Testing whether energies add for a three-term power-law potential in two dimensions

(a) A particle in two dimensions has H = −∇² + V with V = r³/4 − 9r − 1/r (ħ²/2m = 1). E₀ is its lowest energy. The ground state has no node, so work among radial states. Here ∇²ψ = ψ″ + ψ′/r, with weight r. Let e₁ and e₂ be the corresponding energies with V replaced by V₁ = r³/8 − 9r and by V₂ = r³/8 − 1/r. Prove or refute the claim E₀ ≥ e₁ + e₂.
(b) As in (a), with V = r³/4 − 9r − 2/r, V₁ = −2/r and V₂ = r³/4 − 9r.

Bounds are rounded outwards (lower ones down, upper ones up). Percentages and bounds on e₁ + e₂ come from the rounded numbers as printed.

(a) Adding the two Hamiltonians counts the kinetic energy twice, so the claim is not automatic. For real W(r), integrating ‖ψ′ + Wψ‖² by parts gives H = A†A + U, with A = d/dr + W and U = V + div W − W², where div W = W′ + W/r (it is enough to treat ψ that vanish near r = 0). As A†A ≥ 0, H ≥ inf U, and a number lies under U if the difference can be written with no negative term.

For V₁. Take ψ = φ = r³³ e^(−7r), so that ψ′/φ = 33/r − 7. Averaging over the normalized φ², ⟨rⁿ⁺¹⟩/⟨rⁿ⟩ = (n + 68)/14, so ⟨1/r²⟩ = 98/2211, ⟨1/r⟩ = 14/67, ⟨r⟩ = 34/7 and ⟨r³⟩ = 5865/49. Then
  kinetic = ⟨49 − 462/r + 1089/r²⟩ = 49 − 6468/67 + 3234/67 = 49/67
  potential = ⟨r³/8 − 9r⟩ = 5865/392 − 306/7 = −11271/392
and e₁ ≤ 49/67 − 11271/392 < −28.02.

For V₂. The state ψ = e^(−ar) has ⟨rⁿ⁺¹⟩/⟨rⁿ⟩ = (n + 2)/(2a), and kinetic energy a². So ⟨H⟩ = a² + 3/(8a³) − 2a, which has a minimum near a = 1.24, and a = 4/3 gives e₂ ≤ 16/9 + 81/512 − 8/3 = −3367/4608 < −0.73.

For V. With W = a, U = r³/4 − 9r − a² + (a − 1)/r, and inf U is largest near a = 1.00. For W = 1,
  div W = 1/r and W² = 1
  U = r³/4 − 9r − 1
  U + 175/8 = r³/4 − 9r + 167/8 = (r − 7/2)²(r/4 + 53/32) + (3/32)(r − 5/2)² ≥ 0
so E₀ ≥ −175/8 > −21.88.

So e₁ + e₂ ≤ −28.75 < −21.88 ≤ E₀, and the claim is true here. Numerically (uncertified) e₁ ≈ −28.053, e₂ ≈ −0.798 and E₀ ≈ −19.505, so the sum is off by 1219% of the kinetic energy (0.767).

(b) For V₁. Take ψ = φ = e^(−2r), so that ψ′/φ = −2. Averaging over the normalized φ², ⟨rⁿ⁺¹⟩/⟨rⁿ⟩ = (n + 2)/4, so ⟨1/r⟩ = 4. Then
  kinetic = 4
  potential = ⟨−2/r⟩ = −8
and e₁ ≤ 4 − 8 = −4.

For V₂. Take ψ = φ = r²⁰ e^(−6r), so that ψ′/φ = 20/r − 6. Averaging over the normalized φ², ⟨rⁿ⁺¹⟩/⟨rⁿ⟩ = (n + 42)/12, so ⟨1/r²⟩ = 18/205, ⟨1/r⟩ = 12/41, ⟨r⟩ = 7/2 and ⟨r³⟩ = 3311/72. Then
  kinetic = ⟨36 − 240/r + 400/r²⟩ = 36 − 2880/41 + 1440/41 = 36/41
  potential = ⟨r³/4 − 9r⟩ = 3311/288 − 63/2 = −5761/288
and e₂ ≤ 36/41 − 5761/288 < −19.12.

For V. With W = br + a, U = r³/4 − b²r² − (2ab + 9)r + 2b − a² + (a − 2)/r, and inf U is largest near a = 2.00 and b = −0.501. For W = 2 − r/2,
  div W = 2/r − 1 and W² = r²/4 − 2r + 4
  U = r³/4 − r²/4 − 7r − 5
  U + 175/8 = r³/4 − r²/4 − 7r + 135/8 = (r − 10/3)²(r/4 + 13/60) + (6/5)(r − 125/36)² ≥ 0
so E₀ ≥ −175/8 > −21.88.

So e₁ + e₂ ≤ −23.12 < −21.88 ≤ E₀, and the claim is true here. Numerically (uncertified) e₁ ≈ −4.000, e₂ ≈ −19.203 and E₀ ≈ −19.810, so the sum is off by 448% of the kinetic energy (0.758).